Quantum bond vibrations in a C₁₂H₁₂ skeleton with one seven-membered ring

In a Su–Schrieffer–Heeger model without Coulomb terms, 12 π electrons in all, each of spin ½, move on 12 carbon atoms, bonded along 1–2–3–4–5–6–7–8–9–10–11–5, 6–12. The one-electron matrix h has −t on each of the 12 bonds, and each t is the coordinate of its own untruncated oscillator, with the potential (t − 1)²/κ and the quantum ω. In units of an unstrained bond's hopping, κ = 0.6 and ω = 0.05. Enclose the ground energy E, counted from the free oscillators' zero-point energy.

Bounds are rounded outwards (lower ones down, upper ones up), and both terms of a bond's energy are rounded so as to lower it. The tables' gaps come from the printed numbers.

At t = 1, det(x + h) = x¹² − 12x¹⁰ + 52x⁸ − 100x⁶ − 2x⁵ + 83x⁴ + 6x³ − 24x² − 2x + 1. The occupied Hückel levels are −2.221, −1.692, −1.439, −1.302, −0.670, −0.178, which give −15.004. A Lewis structure that doubles 1–2, 3–4, 5–11, 6–12, 7–8, 9–10, at t = 1.6, gives E ≤ −6·2.6 = −15.6.

At any geometry the electrons' energy is at least −tr|X|, with X = h − μ, and tr|X| ≤ tr(A + XA⁻¹X)/2 for every matrix A > 0. That is quadratic in the t's, so H lies above a set of softened harmonic oscillators. For μ = 0 and a diagonal A, each atom adds −A/2. A bond gains −ct², with c the mean of 1/A on its two atoms, and its ground energy is −c/(1 − κc) + (ω/2)(√(1 − κc) − 1).
A = 2, as in McClelland's bound, gives E ≥ −12·1 − 12(0.7143 + 0.0041) = −20.6208. Better, take A = 1.5 on the two atoms with one bond, 2 on the eight atoms with two bonds and 2.4 on the two atoms with three bonds:
one bond of type 1–2: c = 7/12, 1 − κc = 13/20, energy −0.8975 − 0.0049
one bond of type 1–3: c = 13/24, 1 − κc = 27/40, energy −0.8025 − 0.0045
six bonds of type 2–2: c = 1/2, 1 − κc = 7/10, energy −0.7143 − 0.0041
three bonds of type 2–3: c = 11/24, 1 − κc = 29/40, energy −0.6322 − 0.0038
one bond of type 3–3: c = 5/12, 1 − κc = 3/4, energy −0.5556 − 0.0034
So E ≥ −(2·1.5 + 8·2 + 2·2.4)/2 − 1·0.9024 − 1·0.807 − 6·0.7184 − 3·0.636 − 1·0.559 = −20.3868.

From above, relaxing the bonds to t = 1 + κp, with p the bond order, moves the levels to −2.98, −2.35, −1.98, −1.83, −1.05, −0.37, at an elastic cost of 3.083. From the unrounded levels, that determinant gives E ≤ −18.021, and mixing in states with one phonon and one electron–hole pair gives E ≤ −18.038 (30 ms). The unrounded levels' HOMO–LUMO gap goes from 0.460 to 0.897. The tables give upper minus lower bound relative to the upper bound's gain over Hückel, here 3.034. The choice A = |X|, with μ at the Fermi level, makes the inequality exact at one geometry. At the relaxed one its diagonal is 1.40, 1.91, 1.75, 1.78, 2.03, 2.17, 1.70, 1.82, 1.74, 1.80, 1.72, 1.27. The first two rows are worked above, and each later bound is a separate certificate with a full matrix A.
A | E ≥ | gap
a number | −20.6208 | 85%
by number of bonds | −20.3868 | 77%
|X| with every t ≈ 1.37 | −18.770 | 24%
|X| at the relaxed geometry | −18.110 | 2.4%
optimized (30 ms) | −18.109 | 2.3%

At the relaxed geometry the comparison potential touches the true one and is convex, so for classical nuclei that geometry is the global minimum (to 10⁻⁶ in energy). The optimized A leaves frequencies of 0.54, 0.58, 0.60, 0.62, 0.65, 0.70, 0.73, 0.79, 0.82, 0.83, 0.84, 0.86 times ω. Against the determinant it loses 0.088, 1.1% of that in the potential's minimum and 98.9% in zero-point energy, while the phonon admixture gains 0.017. Uncertified:
bonds | Hückel p | relaxed t | mean t in the lower bound
1–2 | 0.86 | 1.54 | 1.54
2–3 | 0.50 | 1.25 | 1.25
3–4 | 0.76 | 1.50 | 1.49
4–5 | 0.50 | 1.26 | 1.26
5–6 | 0.39 | 1.21 | 1.21
5–11 | 0.66 | 1.44 | 1.43
6–7 | 0.46 | 1.24 | 1.24
6–12 | 0.77 | 1.50 | 1.50
7–8 | 0.75 | 1.49 | 1.48
8–9 | 0.55 | 1.28 | 1.29
9–10 | 0.71 | 1.47 | 1.46
10–11 | 0.58 | 1.30 | 1.31

one change | range of relaxed t | E ≥, relaxed A | E ≥, optimized A | E ≤ | gap
ω = 0.03 | as above | −18.075 | −18.074 | −18.031 | 1.4%
ω = 0.3 | as above | −18.549 | −18.517 | −18.112 | 13%
ω = 0.5 | as above | −18.900 | −18.819 | −18.161 | 21%
ω = 1 | as above | −19.779 | −19.516 | −18.260 | 39%
κ = 0.1 | 1.04 to 1.09 | −15.518 | −15.518 | −15.502 | 3.2%
κ = 0.2 | 1.08 to 1.18 | −16.032 | −16.032 | −16.003 | 2.9%
κ = 0.3 | 1.11 to 1.27 | −16.548 | −16.548 | −16.507 | 2.7%
κ = 1.2 | 1.36 to 2.13 | −21.307 | −21.306 | −21.198 | 1.7%
κ = 1.5 | 1.42 to 2.43 | −22.946 | −22.944 | −22.824 | 1.5%